Relaxation rate of a kinetically constrained three-state chain

In equilibrium the sites of an infinite chain independently hold 0, 1 or 2, with probabilities 1/3, 1/3 and 1/3. Site i is redrawn at rate 1 in the surroundings 0·1, 0·2, 1·1, 2·0, 2·1, 2·2 (the dot is site i), and is frozen otherwise. Bound the generator's gap Δ.

All bounds are rounded outwards (lower ones down, upper ones up). The percentage width comes from the printed bounds.

Minus the generator is H = Σhᵢ, where hᵢ = g(1 − average over site i), and the rate g depends on the context, which is written with a dot for that site. A site with 1 on its right is always mobile, so that string can spread to free any site, and only constants are invariant.

On 2 free sites (in parentheses) between fixed ones, the slowest blocks of H are
0(01,02,11,12,20,21,22)0 (and 1 more with this spectrum): [[2,0,−1,0,0,−1,0], [0,2,0,−1,0,0,−1], [−1,0,2,0,0,−1,0], [0,−1,0,2,0,0,−1], [0,0,0,0,2,−1,−1], [−1,0,−1,0,−1,4,−1], [0,−1,0,−1,−1,−1,4]]/3, characteristic polynomial x(x − 1)²(3x² − 6x + 1)(9x² − 18x + 7), eigenvalues 0, (3 − √6)/3, (3 − √2)/3, 1 (×2), (3 + √2)/3, …
1(00,01,02,10,11,12,20,21,22)1 (and 1 more with this spectrum): [[2,−1,−1,0,0,0,0,0,0], [−1,4,−1,0,−1,0,0,−1,0], [−1,−1,2,0,0,0,0,0,0], [0,0,0,2,−1,−1,0,0,0], [0,−1,0,−1,4,−1,0,−1,0], [0,0,0,−1,−1,2,0,0,0], [0,0,0,0,0,0,2,−1,−1], [0,−1,0,0,−1,0,−1,4,−1], [0,0,0,0,0,0,−1,−1,2]]/3, characteristic polynomial x(x − 1)⁴(3x² − 6x + 1)², eigenvalues 0, (3 − √6)/3 (×2), 1 (×4), (3 + √6)/3 (×2)
1(01,11,20,21,22)0: [[2,−1,0,−1,0], [−1,2,0,−1,0], [0,0,2,−1,−1], [−1,−1,−1,4,−1], [0,0,−1,−1,2]]/3, eigenvalues 0, 1/3, 1 (×2), 5/3

Upper bounds. A test function Σₓe^(ikx)uₓ gives Δ ≤ f/S, its Dirichlet form over its variance, per site. Below, [w] is 1 where the string w occurs and 0 elsewhere. For u = [000] at k = 0, f sums probability × rate × |change|² over one direction of each move that contributes: 00(1→0)1 1/81 × 1/3 × 1; 00(1→0)2 1/81 × 1/3 × 1; 00(2→0)1 1/81 × 1/3 × 1; 00(2→0)2 1/81 × 1/3 × 1; 2(1→0)00 1/81 × 1/3 × 1; 2(2→0)00 1/81 × 1/3 × 1. S is the Fourier sum of the covariances at all distances. The best few distinct bounds from each length of string, with k the best multiple of π/2 or π/3 for each u:
u | mean | covariance at distance 0, 1, … | k | S | f | Δ ≤
[0] | 1/3 | 2/9 | 0 | 2/9 | 4/27 | 2/3
[00] | 1/9 | 8/81, 2/81 | 0 | 4/27 | 2/27 | 1/2
[10] | 1/9 | 8/81, −1/81 | π | 10/81 | 4/81 | 2/5
[000] | 1/27 | 26/729, 8/729, 2/729 | 0 | 46/729 | 2/81 | 9/23
[100] | 1/27 | 26/729, −1/729, −1/729 | π/2 | 28/729 | 2/81 | 9/14
Optimizing u on 1, 2, 3, 4, 5 sites (2, 6, 18, 54, 162 parameters, 0.08 s) gives Δ ≤ 2/3, 0.305, 0.200, 0.183, 0.177 at k = 0, π, π, 25π/48, 25π/48.

Lower bounds. Let εₘ be the least nonzero level of m consecutive terms with the worst fixed boundary. Terms more than 1 apart commute, so their products are ≥ 0, and ‖h‖ ≤ 1. Squaring the block and adding its translates, as Knabe did, then gives Δ ≥ (mεₘ − 1)/(m − 1), which no length below makes positive. More flexibly, a semidefinite program makes Σᵢⱼhᵢhⱼ/(m − |i − j|) − γΣhᵢ/m + Y⊗1 − 1⊗Y ≥ 0 on the block, where Y acts on the excited states of m − 1 terms, within each class of strings that they connect. Over all translates Y cancels and only distant products are missing, so H² ≥ γH and Δ ≥ γ.
m | largest matrix | εₘ ≥ | that boundary | unknowns in Y | γ | seconds
2 | 9 | 0.1835 | 0…0 | 18 | fails (≈ −0.52) | 0.03
3 | 27 | 0.0472 | 1…2 | 260 | fails (≈ −0.026) | 0.08
4 | 81 | 0.0481 | 1…0 | 3009 | 0.0176 | 6
5 | 243 | 0.0394 | 2…0 | – | not run | 0.2

What mattered at m = 4. Each version of that inequality is limited by a worst block state (uncertified), whose products at distance 0, 1, … add up to about the best γ, in units of its energy. With Y = 0 it has 21, 47, 29, 3% of its energy on successive terms, whereas Y forces equal shares.
version | % of its energy in the leading contexts | products by distance | γ
Y = 0 | 2·0: 44, 1·1: 36, 2·1: 10, 2·2: 5, the rest: 5 | 1.000, −1.284, 0.032, 0.002 | none
no products beyond distance 1 | 2·0: 74, 2·2: 14, 0·2: 7, 0·1: 2, the rest: 3 | 1.000, −1.177 | none
full | 2·0: 82, 2·2: 9, 0·2: 5, 0·1: 2, the rest: 2 | 1.0000, −1.1178, 0.1276, 0.0079 | 0.0176

So 0.0176 ≤ Δ ≤ 0.177, a width of 90% of the upper bound.